Staging in an intercalation compound, with V₂, V₃, V₄, V₅, V₆ and μ

Each gallery of an infinite layered host is empty or full, n = 0 or 1, and full galleries must be at least 2 apart. The energy is the sum over i of w = V₂nᵢ₋₂nᵢ + V₃nᵢ₋₃nᵢ + V₄nᵢ₋₄nᵢ + V₅nᵢ₋₅nᵢ + V₆nᵢ₋₆nᵢ − μnᵢ. Bound the least energy per gallery, E₀, over all sequences, for (V₂, V₃, V₄, V₅, V₆, μ) = (−2, 1, 1, 2, 1, 1), (1, −4, −4, 1, 4, 4) and (1, −1, 1, 1, 2, 10).

A sequence is a walk v → v′ on 21 states, the last six symbols, and w(x) is the cost of appending x, with × if that is forbidden. For any function u, u(v′) − u(v) telescopes, so E₀ ≥ min [w + u(v′) − u(v)] over all steps. Any cycle's mean cost is an upper bound, and the best u reaches the minimum mean cycle.

For (−2, 1, 1, 2, 1, 1), no step is cheaper than appending 1 to 000010, so E₀ ≥ −2 − 1 = −3. Let fₖ(v) = min [w + fₖ₋₁(v′)], with f₀ = 0, be the least cost of k steps from v.

v | w(0) | w(1) | f₁ | f₂ | f₃ | f₄ | f₅ | f₆ | f₇ | f₈ | f₉ | f₁₀
000000 | 0 | −1 | −1 | −1 | −4 | −4 | −6 | −6 | −7 | −7 | −8 | −8
000001 | 0 | × | 0 | −3 | −3 | −5 | −5 | −6 | −6 | −7 | −7 | −8
000010 | 0 | −3 | −3 | −3 | −5 | −5 | −6 | −6 | −7 | −7 | −8 | −8
000100 | 0 | 0 | 0 | 0 | −1 | −2 | −3 | −4 | −4 | −5 | −6 | −6
000101 | 0 | × | 0 | −2 | −2 | −3 | −3 | −4 | −4 | −5 | −5 | −6
001000 | 0 | 0 | 0 | 0 | −2 | −2 | −4 | −4 | −5 | −6 | −6 | −7
001001 | 0 | × | 0 | −1 | −1 | −3 | −3 | −4 | −4 | −5 | −5 | −6
001010 | 0 | −2 | −2 | −2 | −3 | −3 | −4 | −4 | −5 | −5 | −6 | −6
010000 | 0 | 1 | 0 | 0 | −2 | −3 | −4 | −5 | −6 | −6 | −7 | −7
010001 | 0 | × | 0 | −2 | −2 | −4 | −4 | −5 | −5 | −6 | −6 | −7
010010 | 0 | −1 | −1 | −1 | −3 | −3 | −4 | −4 | −5 | −5 | −6 | −6
010100 | 0 | 2 | 0 | 0 | 0 | −1 | −2 | −3 | −4 | −5 | −6 | −6
010101 | 0 | × | 0 | −1 | −1 | −2 | −2 | −3 | −3 | −4 | −4 | −5
100000 | 0 | 0 | 0 | −1 | −3 | −4 | −5 | −6 | −6 | −7 | −7 | −8
100001 | 0 | × | 0 | −3 | −3 | −5 | −5 | −6 | −6 | −7 | −7 | −8
100010 | 0 | −2 | −2 | −2 | −4 | −4 | −5 | −5 | −6 | −6 | −7 | −7
100100 | 0 | 1 | 0 | 0 | 0 | −2 | −2 | −4 | −4 | −5 | −6 | −6
100101 | 0 | × | 0 | −2 | −2 | −3 | −3 | −4 | −4 | −5 | −5 | −6
101000 | 0 | 1 | 0 | 0 | −1 | −2 | −3 | −4 | −5 | −6 | −6 | −7
101001 | 0 | × | 0 | −1 | −1 | −3 | −3 | −4 | −4 | −5 | −5 | −6
101010 | 0 | −1 | −1 | −1 | −2 | −2 | −3 | −3 | −4 | −4 | −5 | −6

Cutting the walk into free pieces of k steps gives E₀ ≥ min fₖ/k = −3, −3/2, −5/3, −5/4, −6/5, −1, −1, −7/8, −8/9, −4/5. Karp's algorithm finds the cycle (00000010101), which gives E₀ ≤ −6/11, leaving gaps of 279%, 109%, 128%, 80%, 74%, 52%, 52%, 38%, 39%, 29%. Gaps are relative to the full range of the energy per gallery, from the minimum to the maximum mean cycle, 29/33. Take u = min [fₖ + (6/11)k] over k = 0 to 10. Then no excess Δ = w + u(v′) − u(v) + 6/11 is negative:

v | u | Δ(0) | Δ(1)
000000 | −36/11 | 6/11 | 0
000001 | −31/11 | 0 | ×
000010 | −37/11 | 31/11 | 0
000100 | −12/11 | 0 | 9/11
000101 | −10/11 | 0 | ×
001000 | −18/11 | 0 | 4/11
001001 | −9/11 | 0 | ×
001010 | −16/11 | 10/11 | 0
010000 | −24/11 | 0 | 10/11
010001 | −20/11 | 0 | ×
010010 | −15/11 | 9/11 | 0
010100 | −12/11 | 0 | 31/11
010101 | 0 | 0 | ×
100000 | −30/11 | 0 | 5/11
100001 | −31/11 | 0 | ×
100010 | −26/11 | 20/11 | 0
100100 | −12/11 | 0 | 20/11
100101 | −10/11 | 0 | ×
101000 | −18/11 | 0 | 15/11
101001 | −9/11 | 0 | ×
101010 | −6/11 | 0 | 1/11

Δ vanishes along 010101 → 101010 → 010100 → 101000 → 010000 → 100000 → 000000 → 000001 → 000010 → 000101 → 001010 → 010101, which repeats (00000010101), with spacings 7, 2 and 2, so E₀ = (2V₂ + V₄ − 3μ)/11 = −6/11. No other cycle ties. A cheapest fault, …(00000010101) 01 (00000010101)…, pays 1/11 on 101010 → 010101. Now vary V₅ alone. As E₀ is concave, certificates at the crossings and limits (not shown) prove the whole table.

a ground state | E₀ | range
(00101) | (2V₅ − 3)/5 | V₅ ≤ −1
(0010101) | (2V₅ − 5)/7 | −1 ≤ V₅ ≤ 3/11
(000010101) | (V₅ − 6)/9 | 3/11 ≤ V₅ ≤ 12/11
(00000010101) | −6/11 | V₅ ≥ 12/11

For (1, −4, −4, 1, 4, 4), no step is cheaper than appending 1 to 000100, so E₀ ≥ −4 − 4 = −8.

v | w(0) | w(1) | f₁ | f₂ | f₃ | f₄ | f₅ | f₆
000000 | 0 | −4 | −4 | −4 | −7 | −12 | −14 | −14
000001 | 0 | × | 0 | −3 | −8 | −10 | −10 | −13
000010 | 0 | −3 | −3 | −8 | −10 | −10 | −13 | −17
000100 | 0 | −8 | −8 | −8 | −10 | −12 | −17 | −17
000101 | 0 | × | 0 | −7 | −7 | −10 | −14 | −14
001000 | 0 | −8 | −8 | −8 | −8 | −16 | −16 | −18
001001 | 0 | × | 0 | −2 | −4 | −9 | −9 | −12
001010 | 0 | −7 | −7 | −7 | −10 | −14 | −14 | −17
010000 | 0 | −3 | −3 | −3 | −6 | −11 | −13 | −13
010001 | 0 | × | 0 | 0 | −8 | −8 | −10 | −12
010010 | 0 | −2 | −2 | −4 | −9 | −9 | −12 | −16
010100 | 0 | −7 | −7 | −7 | −9 | −11 | −16 | −16
010101 | 0 | × | 0 | −3 | −7 | −7 | −10 | −11
100000 | 0 | 0 | 0 | −4 | −4 | −8 | −12 | −14
100001 | 0 | × | 0 | −3 | −8 | −10 | −10 | −13
100010 | 0 | 1 | 0 | −8 | −8 | −10 | −12 | −17
100100 | 0 | −4 | −4 | −8 | −8 | −8 | −16 | −16
100101 | 0 | × | 0 | −7 | −7 | −10 | −14 | −14
101000 | 0 | −4 | −4 | −4 | −4 | −12 | −12 | −14
101001 | 0 | × | 0 | −2 | −4 | −9 | −9 | −12
101010 | 0 | −3 | −3 | −7 | −7 | −10 | −11 | −16

So E₀ ≥ min fₖ/k = −8, −4, −10/3, −4, −17/5, −3. Karp's algorithm finds the cycle (0001001), which gives E₀ ≤ −16/7, leaving gaps of 250%, 75%, 46%, 75%, 49%, 31%. Gaps are relative to the full range, 16/7. Take u = min [fₖ + (16/7)k] over k = 0 to 6. Then no excess Δ = w + u(v′) − u(v) + 16/7 is negative:

v | u | Δ(0) | Δ(1)
000000 | −20/7 | 16/7 | 0
000001 | −8/7 | 0 | ×
000010 | −24/7 | 0 | 1/7
000100 | −40/7 | 8/7 | 0
000101 | −18/7 | 0 | ×
001000 | −48/7 | 51/7 | 0
001001 | 0 | 0 | ×
001010 | −34/7 | 17/7 | 0
010000 | −13/7 | 25/7 | 0
010001 | −8/7 | 0 | ×
010010 | −16/7 | 0 | 0
010100 | −33/7 | 29/7 | 0
010101 | −1/7 | 0 | ×
100000 | −4/7 | 0 | 12/7
100001 | −8/7 | 0 | ×
100010 | −24/7 | 0 | 29/7
100100 | −32/7 | 0 | 20/7
100101 | −18/7 | 0 | ×
101000 | −20/7 | 23/7 | 0
101001 | 0 | 0 | ×
101010 | −17/7 | 0 | 11/7

Δ vanishes along 001001 → 010010 → 100100 → 001000 → 010001 → 100010 → 000100 → 001001, which repeats (0001001), with spacings 4 and 3, so E₀ = (V₃ + V₄ − 2μ)/7 = −16/7. Other cycles, such as (0010101), have no excess either. In all, 14 steps on 13 states lie on such cycles. The largest eigenvalue of their adjacency matrix is the root 1.1041 of x⁷ − 2, whose logarithm, 0.099, is the residual entropy per gallery. Now vary μ alone.

a ground state | E₀ | range
(0) | 0 | μ ≤ −4
(0001001) | (−8 − 2μ)/7 | −4 ≤ μ ≤ 4
(0010101) | (−4 − 3μ)/7 | 4 ≤ μ ≤ 15
(01) | (1 − μ)/2 | μ ≥ 15

For (1, −1, 1, 1, 2, 10), no step is cheaper than appending 1 to 000100, so E₀ ≥ −1 − 10 = −11.

v | w(0) | w(1) | f₁ | f₂ | f₃ | f₄ | f₅ | f₆ | f₇ | f₈
000000 | 0 | −10 | −10 | −10 | −19 | −21 | −27 | −29 | −33 | −37
000001 | 0 | × | 0 | −9 | −11 | −17 | −19 | −23 | −27 | −29
000010 | 0 | −9 | −9 | −11 | −17 | −19 | −23 | −27 | −29 | −35
000100 | 0 | −11 | −11 | −11 | −19 | −20 | −27 | −29 | −33 | −37
000101 | 0 | × | 0 | −8 | −10 | −14 | −18 | −20 | −26 | −28
001000 | 0 | −9 | −9 | −9 | −16 | −20 | −24 | −28 | −30 | −36
001001 | 0 | × | 0 | −8 | −9 | −16 | −18 | −22 | −26 | −28
001010 | 0 | −8 | −8 | −10 | −14 | −18 | −20 | −26 | −28 | −34
010000 | 0 | −9 | −9 | −9 | −18 | −20 | −26 | −28 | −32 | −36
010001 | 0 | × | 0 | −7 | −11 | −15 | −19 | −21 | −27 | −29
010010 | 0 | −8 | −8 | −9 | −16 | −18 | −22 | −26 | −28 | −34
010100 | 0 | −10 | −10 | −10 | −18 | −19 | −26 | −28 | −32 | −36
010101 | 0 | × | 0 | −6 | −10 | −12 | −18 | −19 | −26 | −28
100000 | 0 | −8 | −8 | −10 | −17 | −19 | −25 | −27 | −31 | −35
100001 | 0 | × | 0 | −9 | −11 | −17 | −19 | −23 | −27 | −29
100010 | 0 | −7 | −7 | −11 | −15 | −19 | −21 | −27 | −29 | −33
100100 | 0 | −9 | −9 | −9 | −17 | −18 | −25 | −27 | −31 | −35
100101 | 0 | × | 0 | −8 | −10 | −14 | −18 | −20 | −26 | −28
101000 | 0 | −7 | −7 | −9 | −14 | −18 | −22 | −26 | −28 | −34
101001 | 0 | × | 0 | −8 | −9 | −16 | −18 | −22 | −26 | −28
101010 | 0 | −6 | −6 | −10 | −12 | −18 | −19 | −26 | −28 | −32

So E₀ ≥ min fₖ/k = −11, −11/2, −19/3, −21/4, −27/5, −29/6, −33/7, −37/8. Karp's algorithm finds the cycle (0010101), which gives E₀ ≤ −26/7, leaving gaps of 196%, 48%, 71%, 41%, 45%, 30%, 27%, 25%. Gaps are relative to the full range, 26/7. Take u = min [fₖ + (26/7)k] over k = 0 to 8. Then no excess Δ = w + u(v′) − u(v) + 26/7 is negative:

v | u | Δ(0) | Δ(1)
000000 | −59/7 | 26/7 | 0
000001 | −15/7 | 0 | ×
000010 | −41/7 | 8/7 | 0
000100 | −59/7 | 41/7 | 0
000101 | −4/7 | 0 | ×
001000 | −44/7 | 18/7 | 0
001001 | −8/7 | 0 | ×
001010 | −30/7 | 4/7 | 0
010000 | −52/7 | 33/7 | 0
010001 | −1 | 0 | ×
010010 | −34/7 | 15/7 | 0
010100 | −52/7 | 48/7 | 0
010101 | 0 | 0 | ×
100000 | −45/7 | 12/7 | 0
100001 | −15/7 | 0 | ×
100010 | −33/7 | 0 | 6/7
100100 | −45/7 | 27/7 | 0
100101 | −4/7 | 0 | ×
101000 | −30/7 | 4/7 | 0
101001 | −8/7 | 0 | ×
101010 | −26/7 | 0 | 10/7

Δ vanishes along 010101 → 101010 → 010100 → 101001 → 010010 → 100101 → 001010 → 010101, which repeats (0010101), with spacings 3, 2 and 2, so E₀ = (2V₂ + V₃ + V₄ + 2V₅ − 3μ)/7 = −26/7. No other cycle ties. A cheapest fault, …(0010101) 001010010101 (0010101)…, pays 4/7 on 001010 → 010100. Now vary μ alone.

a ground state | E₀ | range
(0) | 0 | μ ≤ −1/2
(0000001001) | (−1 − 2μ)/10 | −1/2 ≤ μ ≤ 7/6
(0001001) | −2μ/7 | 7/6 ≤ μ ≤ 7/2
(00101) | (2 − 2μ)/5 | 7/2 ≤ μ ≤ 6
(0010101) | (4 − 3μ)/7 | 6 ≤ μ ≤ 20
(01) | (4 − μ)/2 | μ ≥ 20